Error bounds on the dipole moment μ_z of phosphaethyne

Phosphaethyne, HCP, is linear, in the order H–C–P along z. It has C–H = 1.08 Å and C–P = 1.54 Å. Ĥ is the Coulomb Hamiltonian of 10 electrons (12 more are frozen) in 9 orbitals: 5σ² 6σ² 7σ² 2π⁴ of Hartree–Fock (RHF) in cc-pVDZ, and the 4 virtual combinations closest to the STO-3G space. Its rounded integrals define a finite-basis problem, not the continuum one. Energies are in mEh, with totals counted from E(RHF) = −379.127 Eh. The Fock levels are 5σ −966 (52% on C), 6σ −725 (48% on C), 7σ −489 (79% on P), 2π −380 (51% on C), 3π 210 (51% on P), 8σ 475 (40% on C) and 9σ 814 (43% on C). Percentages are uncertified weights of orbitals on atoms and, below, of vectors in excitations i → a of the RHF determinant (only the largest are listed).

ψ is the lowest of 1436 ¹A₁ states (in C₂v), and A is the dipole moment μ_z, Σqz over all charges q, about the centre of nuclear charge (in D). Operators are projected on these states. Atomic orbitals are the valence STO-3G functions, projected on the active orbitals and Löwdin-orthogonalized. Enclose ⟨A⟩ in ψ from the means E, a and standard deviations σ, Δ of Ĥ, A in trial states φ: configuration interaction truncated by excitation rank. A sharp floor under the second level may be used. Bounds are rounded outwards. Widths are taken from the printed bounds; other table entries, intermediate steps and diagnostics use unrounded values.

As an exception, ratios quoted in the text come from the printed numbers. Bounds on sin θ are rounded up, and the worst-case cos θ down.

The one-electron matrix of A has the rounded eigenvalues −5.72, −2.33 (×2), −0.7, 3.05, 4.64 (×2), 6.51, 10.67, and the frozen electrons add −16.27. Filling the unrounded ones from either end with 5 pairs gives A₋ = −32.4 ≤ A ≤ A₊ = 42.8. Shell by shell, RHF gives −16.274 (frozen electrons) + 2×2.551 (5σ) + 2×5.457 (6σ) − 2×2.906 (7σ) + 4×1.391 (2π) ≈ −0.51. The determinant's Δ² = 4×3.47² (2π → 3π) + 2×2.83² (7σ → 8σ) + 2×1.68² (6σ → 8σ) + 2×1.03² (7σ → 9σ) + 2×0.839² (6σ → 9σ) + 2×0.732² (5σ → 9σ) + … ≈ 8.64², and its σ² = 432² is 32% 2π² → 3π², 10% 5σ 2π → 3π 8σ and 9.1% 7σ 2π → 3π 9σ. The second ¹A₁ level (96% 2π → 3π), rounded down, is β = 174. A verified Cholesky factorization of Ĥ − β plus a rank-one term proves that only ψ lies below it (this step needs the whole matrix, and is not timed below).

Write ψ = φ cos θ + χ sin θ, with χ ⊥ φ. Any admixture of levels above β adds to the spread of φ's energy, so (Temple, Eckart) tan θ ≤ σ/(β − E), which for CISD is 159.6/(174 + 111.7): at worst, sin θ = 0.4877 and cos θ = 0.8730. If B ⪰ 0 has mean b in φ, Cauchy–Schwarz gives ⟨B⟩ ≥ ⟨ψ|B|φ⟩²/b ≥ (b cos θ − Δ sin θ)²/b for a positive bracket (Weinhold). Here a = −0.43 and Δ = 7.042. For B = A + 32.4 the bracket is 31.97×0.8730 − 7.042×0.4877 = 24.48, so ⟨A⟩ ≥ −32.4 + 24.48²/31.97 ≈ −13.7. For B = 42.8 − A the bracket is 43.23×0.8730 − 7.042×0.4877 = 34.31, so ⟨A⟩ ≤ 42.8 − 34.31²/43.23 ≈ 15.6.

The same steps for each trial state, with the milliseconds taken to find it, give:
φ | dimension | ms | E | σ | a | Δ | sin θ ≤ | lower | upper
RHF | 1 | <0.1 | 0.0 | 432 | −0.51 | 8.64 | 0.928 | −32.0 | 41.3
CISD | 78 | 0.3 | −111.7 | 160 | −0.43 | 7.04 | 0.488 | −13.7 | 15.6
CISDT | 298 | 3 | −112.6 | 152 | −0.40 | 7.01 | 0.468 | −12.9 | 14.6
CISDTQ | 751 | 26 | −121.5 | 36.2 | −0.40 | 6.75 | 0.122 | −2.5 | 1.9
CISDTQ5 | 1163 | 110 | −121.6 | 30.9 | −0.40 | 6.74 | 0.104 | −2.2 | 1.5
CISDTQ56 | 1380 | 180 | −121.8 | 3.88 | −0.40 | 6.73 | 0.0132 | −0.58 | −0.21

Every interval contains the RHF value, −0.506, so the direction of the correlation shift is not decided. ⟨A⟩ is negative, as CISDTQ56 is the first to prove, so that the P end is the negative one. The width at CISDTQ56 is 3.4 times 0.109, the distance from RHF's −0.506 to the uncertified true −0.397.

Diagonalization (uncertified) gives E₀ = −121.81 and ⟨A⟩ = −0.397, and locates the slack. For some of the trial states, the table compares the bound on sin θ that an exact E₀ would allow with the true value, and then shows what the error χ is made of and how much it changes ⟨A⟩:
φ | E − E₀ | Eckart's √((E − E₀)/(β − E₀)) | true sin θ | χ | unsigned cosine of χ and (A − a)φ | linear term, sin 2θ ⟨χ, Aφ⟩ | ⟨A⟩ − a
CISD | 10 | 0.19 | 0.072 | 77% quadruples | 0.036 | 0.036 | 0.032
CISDT | 9.2 | 0.18 | 0.069 | 85% quadruples | 0.0074 | 0.0071 | 0.0015
CISDTQ | 0.35 | 0.035 | 0.010 | 65% 6-fold excitations | 0.027 | 0.0037 | 0.0036
CISDTQ5 | 0.25 | 0.030 | 0.0085 | 94% 6-fold excitations | 0.00015 | −1.7×10⁻⁵ | −0.00014
CISDTQ56 | 0.0030 | 0.0032 | 0.00078 | 50% 7-fold excitations | 0.00035 | 3.7×10⁻⁶ | 3.2×10⁻⁶

At CISDT, the bound on sin θ is 6.8 times the truth: it allows for an error only 296 above E₀, while the root-mean-square excitation is 2210. For CISDT, (A − a)φ is 85% singles and χ mainly quadruples, and taking the two as parallel overstates the linear term 140-fold.

With CISDTQ56's sin θ ≤ 0.0132, other observables are bounded too:
observable | range | RHF | a | Δ | lower | upper
number of promoted electrons, the total occupation of the orbitals that RHF leaves empty | [0, 8] | 0 | 0.192 | 0.618 | 0.175 | 0.210
double occupancy of H, n↑n↓ in its atomic 1s orbital | [0, 1] | 0.194 | 0.156 | 0.363 | 0.146 | 0.166

Varying C–H, with new orbitals, CISDTQ56 gives:
C–H | β − E | σ | sin θ ≤ | range | a | Δ | lower | upper
0.90 Å | 295 | 3.16 | 0.0108 | [−31.6, 41.9] | −0.30 | 6.54 | −0.45 | −0.15
1.08 Å | 296 | 3.88 | 0.0132 | [−32.4, 42.8] | −0.40 | 6.73 | −0.58 | −0.21
1.30 Å | 296 | 4.89 | 0.0165 | [−33.3, 43.8] | −0.44 | 6.97 | −0.68 | −0.19
1.50 Å | 296 | 5.92 | 0.0200 | [−34.2, 44.7] | −0.40 | 7.17 | −0.70 | −0.09
1.70 Å | 295 | 7.03 | 0.0239 | [−35.2, 45.7] | −0.25 | 7.32 | −0.63 | 0.13